Quantum bond vibrations in a C₁₉H₁₃⁻ skeleton with three six-membered rings and one seven-membered ring

In a Su–Schrieffer–Heeger model without Coulomb terms, 20 π electrons in all, each of spin ½, move on 19 carbon atoms, bonded along 1–2–3–4–5–6–1, 3–11–10–9–8–7–4, 9–15–16–17–18–19–14–15, 10–12–13–14. The one-electron matrix h has −t on each of the 22 bonds, and each t is the coordinate of its own untruncated oscillator, with the potential (t − 1)²/κ and the quantum ω. In units of an unstrained bond's hopping, κ = 1 and ω = 0.05. Enclose the ground energy E, counted from the free oscillators' zero-point energy.

Bounds are rounded outwards (lower ones down, upper ones up), and both terms of a bond's energy are rounded so as to lower it. The tables' gaps come from the printed numbers.

At t = 1, det(x + h) = (x − 1)(x + 1)(x¹⁷ − 21x¹⁵ + 179x¹³ − 803x¹¹ − 2x¹⁰ + 2057x⁹ + 20x⁸ − 3046x⁷ − 72x⁶ + 2498x⁵ + 118x⁴ − 1003x³ − 88x² + 143x + 24). The occupied Hückel levels are −2.461, −2.206, −1.785, −1.559, −1.337, −1.273, −1.000, −0.864, −0.609, 0.191, which before rounding give −25.805. A Lewis structure that doubles 1–6, 3–11, 4–5, 7–8, 9–10, 12–13, 14–19, 15–16, 17–18, at t = 2, gives E ≤ −9·3 = −27.

At any geometry the electrons' energy is at least −tr|X| + μ, with X = h − μ, and tr|X| ≤ tr(A + XA⁻¹X)/2 for every matrix A > 0. That is quadratic in the t's, so H lies above a set of softened harmonic oscillators. For μ = 0 and a diagonal A, each atom adds −A/2. A bond gains −ct², with c the mean of 1/A on its two atoms, and its ground energy is −c/(1 − κc) + (ω/2)(√(1 − κc) − 1).
A = 2.5, as in McClelland's bound, gives E ≥ −19·1.25 − 22(0.6667 + 0.0057) = −38.5428. Better, take A = 2.4 on the 13 atoms with two bonds and 2.8 on the six atoms with three bonds:
eight bonds of type 2–2: c = 5/12, 1 − κc = 7/12, energy −0.7143 − 0.006
ten bonds of type 2–3: c = 65/168, 1 − κc = 103/168, energy −0.6311 − 0.0055
four bonds of type 3–3: c = 5/14, 1 − κc = 9/14, energy −0.5556 − 0.005
So E ≥ −(13·2.4 + 6·2.8)/2 − 8·0.7203 − 10·0.6366 − 4·0.5606 = −38.3708.

From above, relaxing the bonds to t = 1 + κp, with p the bond order, moves the levels to −3.82, −3.49, −2.86, −2.52, −2.15, −2.00, −1.57, −1.45, −1.13, 0.19, at an elastic cost of 7.949. From the unrounded levels, that determinant gives E ≤ −33.678, and mixing in states with one phonon and one electron–hole pair gives E ≤ −33.729 (50 ms). The unrounded levels' HOMO–LUMO gap goes from 0.236 to 0.742. The tables give upper minus lower bound relative to the upper bound's gain over Hückel, here 7.924. The choice A = |X|, with μ at the Fermi level, makes the inequality exact at one geometry. At the relaxed one its diagonal is 2.21, 2.11, 2.47, 2.40, 2.16, 2.16, 2.08, 2.14, 2.27, 2.46, 1.84, 2.14, 2.15, 2.44, 2.46, 2.14, 2.21, 2.18, 2.16. The first two rows are worked above, and the last bound is a separate certificate with a full matrix A.
A | E ≥ | gap
a number | −38.5428 | 61%
by number of bonds | −38.3708 | 59%
|X| with every t ≈ 1.58 | no bound: the oscillators are unstable | undefined
|X| at the relaxed geometry | no bound: the oscillators are unstable | undefined
optimized (0.6 s) | −33.967 | 3.0%

The optimized A leaves frequencies of 0.06 to 0.79 times ω. Against the determinant it loses 0.289, 17% of that in the potential's minimum and 83% in zero-point energy, while the phonon admixture gains 0.051. Uncertified:
bonds | Hückel p | relaxed t | mean t in the lower bound
1–2 | 0.64 | 1.64 | 1.66
1–6 | 0.68 | 1.69 | 1.64
2–3 | 0.60 | 1.62 | 1.59
3–4, 9–10 | 0.52 | 1.54 | 1.50
3–11 | 0.49 | 1.45 | 1.49
4–5 | 0.66 | 1.70 | 1.65
4–7 | 0.39 | 1.28 | 1.37
5–6 | 0.61 | 1.60 | 1.64
7–8 | 0.82 | 1.89 | 1.80
8–9 | 0.44 | 1.35 | 1.42
9–15 | 0.54 | 1.56 | 1.52
10–11 | 0.56 | 1.60 | 1.57
10–12 | 0.52 | 1.46 | 1.48
12–13 | 0.74 | 1.80 | 1.77
13–14 | 0.53 | 1.48 | 1.48
14–15 | 0.50 | 1.53 | 1.53
14–19 | 0.57 | 1.56 | 1.56
15–16 | 0.55 | 1.52 | 1.54
16–17 | 0.72 | 1.76 | 1.73
17–18 | 0.60 | 1.56 | 1.58
18–19 | 0.71 | 1.73 | 1.72

one change | range of relaxed t | E ≥, relaxed A | E ≥, optimized A | E ≤ | gap
ω = 0.03 | as above | unstable | −33.872 | −33.709 | 2.1%
ω = 0.3 | as above | unstable | −35.050 | −33.940 | 14%
ω = 0.5 | as above | unstable | −35.807 | −34.076 | 21%
ω = 1 | as above | unstable | −37.502 | −34.345 | 37%
κ = 0.1 | 1.04 to 1.08 | −26.626 | −26.625 | −26.593 | 4.1%
κ = 0.2 | 1.07 to 1.17 | −27.444 | −27.441 | −27.382 | 3.7%
κ = 0.3 | 1.11 to 1.25 | −28.260 | −28.256 | −28.171 | 3.6%
κ = 1.2 | 1.32 to 2.08 | unstable | −35.621 | −35.327 | 3.1%
κ = 1.5 | 1.37 to 2.37 | unstable | −38.124 | −37.731 | 3.3%